Temple and Schur bounds for Cu₄Ni₂ as a triangle with a dangling site on each vertex

Sites 1, 2, 3, 6 are Cu²⁺ (s = 1/2); sites 4, 5 are Ni²⁺ (s = 1). H = Σ J Sᵢ·Sⱼ over 6 bonds (model values, cm⁻¹):
J = 100 on 3–6
J = 60 on 1–4, 2–5
J = 50 on 1–3
J = 40 on 1–2, 2–3
Bound E(S), the lowest energy of total spin S, and find the ground state's spin.

Bounds are rounded outwards (lower ones down, upper ones up), and the squared elements w and the terms of Schur's sum are rounded up. Errors and differences come from the printed numbers.

With S(…) summing spins, H is H₀ = 60 S₁·S₄ + 100 S₃·S₆ + 60 S₂·S₅ plus V = 40 S₁·S₂ + 50 S₁·S₃ + 40 S₂·S₃. If S(1,4), S(3,6), S(1,3,4,6) and S(2,5) have spins a, b, c and d, H₀ has Kambe's levels ε = 30 a(a+1) + 50 b(b+1) + 30 d(d+1) − 240. Piece by piece,
  20 S(1,2,3)² ≥ 20×(1/2)×(3/2) = 15
  10 S₁·S₃ ≥ −10×(1/2)×(1/2 + 1) = −7.5
Pairs in several pieces get their full J: 40 + 10 = 50 on 1–3. Subtract the squares' s(s+1) terms, 60×0.75 = 45. So V ≥ 15 − 7.5 − 45 = −37.5.

By Weyl, a sector's nth level is at least its nth ε − 37.5; ρ is this bound for n = 2. Its first Kambe state has ⟨H⟩ = η ≥ E, where each bond of V adds J × projection factors × the dot product of the groups it joins. V's squared elements w to other states follow from 6j symbols, and only nonzero ones are listed. Temple gives E ≥ η − Σw/(ρ − η) if η < ρ. The Schur complement gives E ≥ L if L < ρ and Σ w/(ε − 37.5 − L) ≤ η − L.

S = 0, 6 multiplets: (a, b, c, d) = (1/2, 0, 1/2, 1/2) at ε = −195, (1/2, 1, 1/2, 1/2) at −95, (3/2, 0, 3/2, 3/2) at −15, (3/2, 1, 1/2, 1/2) at −5, …
  η = −195 + 40×(−1/3)×(−1/3)×(−3/4) + 0 + 0 = −595/3, between −198.334 and −198.333, and ρ = −132.5.
  To (1/2, 1, 1/2, 1/2) at −95: w = (50 − 40)²×1/48 < 2.084
  To (3/2, 0, 3/2, 3/2) at −15: w = 40²×2/9 < 355.6
  To (3/2, 1, 1/2, 1/2) at −5: w = 50²×1/6 < 416.7
  To (1/2, 1, 3/2, 3/2) at −5: w = 40²×1/6 < 266.7
  Temple: E ≥ −198.334 − 1041.084/65.833 ≥ −214.15.
  Schur: L = −204.91 works, as 2.084/72.41 + 355.6/152.41 + 416.7/162.41 + 266.7/162.41 ≤ 0.029 + 2.334 + 2.566 + 1.643 = 6.572 ≤ 6.576.

S = 1, 13 multiplets: (a, b, c, d) = (1/2, 0, 1/2, 1/2) at ε = −195, (1/2, 0, 1/2, 3/2) at −105, (3/2, 0, 3/2, 1/2) at −105, (1/2, 1, 1/2, 1/2) at −95, …
  η = −195 + 40×(−1/3)×(−1/3)×(1/4) + 0 + 0 = −1745/9, between −193.8889 and −193.8888, and ρ = −142.5.
  To (1/2, 0, 1/2, 3/2) at −105: w = 40²×2/81 < 39.507
  To (3/2, 0, 3/2, 1/2) at −105: w = 40²×2/81 < 39.507
  To (1/2, 1, 1/2, 1/2) at −95: w = (3×50 + 40)²×1/432 < 83.565
  To (1/2, 1, 3/2, 1/2) at −95: w = 40²×1/54 < 29.63
  To (3/2, 0, 3/2, 3/2) at −15: w = 40²×10/81 < 197.54
  To (1/2, 1, 1/2, 3/2) at −5: w = 40²×2/27 < 118.52
  To (3/2, 1, 1/2, 1/2) at −5: w = 50²×1/6 < 416.67
  To (1/2, 1, 3/2, 3/2) at −5: w = 40²×5/54 < 148.15
  Temple: E ≥ −193.8889 − 1073.089/51.3888 ≥ −214.78.
  Schur: L = −202.42 works, as 39.507/59.92 + 39.507/59.92 + 83.565/69.92 + 29.63/69.92 + 197.54/149.92 + 118.52/159.92 + 416.67/159.92 + 148.15/159.92 ≤ 0.6594 + 0.6594 + 1.1952 + 0.4238 + 1.3177 + 0.7412 + 2.6055 + 0.9265 = 8.5287 ≤ 8.5311.

Diagonalization certifies −203.6181 ≤ E(0) ≤ −203.6180. Errors from that upper end, relative to η − E ≈ −198.333 + 203.618 = 5.285, with Schur and Ritz keeping the lowest Kambe states exactly:
  Weyl: ≥ −232.5 (546%)
  Temple: ≥ −214.15 (199%)
  1 state: ≥ −204.91 (24%), ≤ −198.333 (100%)
  2 states: ≥ −204.92 (25%), ≤ −198.35 (99.7%)
  3 states: ≥ −204.10 (9.1%), ≤ −200.45 (60%)
  5 states: ≥ −203.6181 (<0.01%), ≤ −203.6179 (<0.01%)
Schur's bound holds at every size, but need not rise with it.
Second-order perturbation theory, −198.333 − 2.084/100 − 355.6/180 − 416.7/190 − 266.7/190 ≈ −203.93, is too low by 5.9% of η − E.

For other spins Weyl gives E(2) ≥ −142.5 from (1/2, 0, 1/2, 3/2), E(3) ≥ −52.5 from (3/2, 0, 3/2, 3/2), E(4) ≥ 47.5 from (3/2, 1, 5/2, 3/2). So S = 0 is lowest, by between −202.42 + 203.618 = 1.198 and −193.8888 + 203.6181 = 9.7293 cm⁻¹.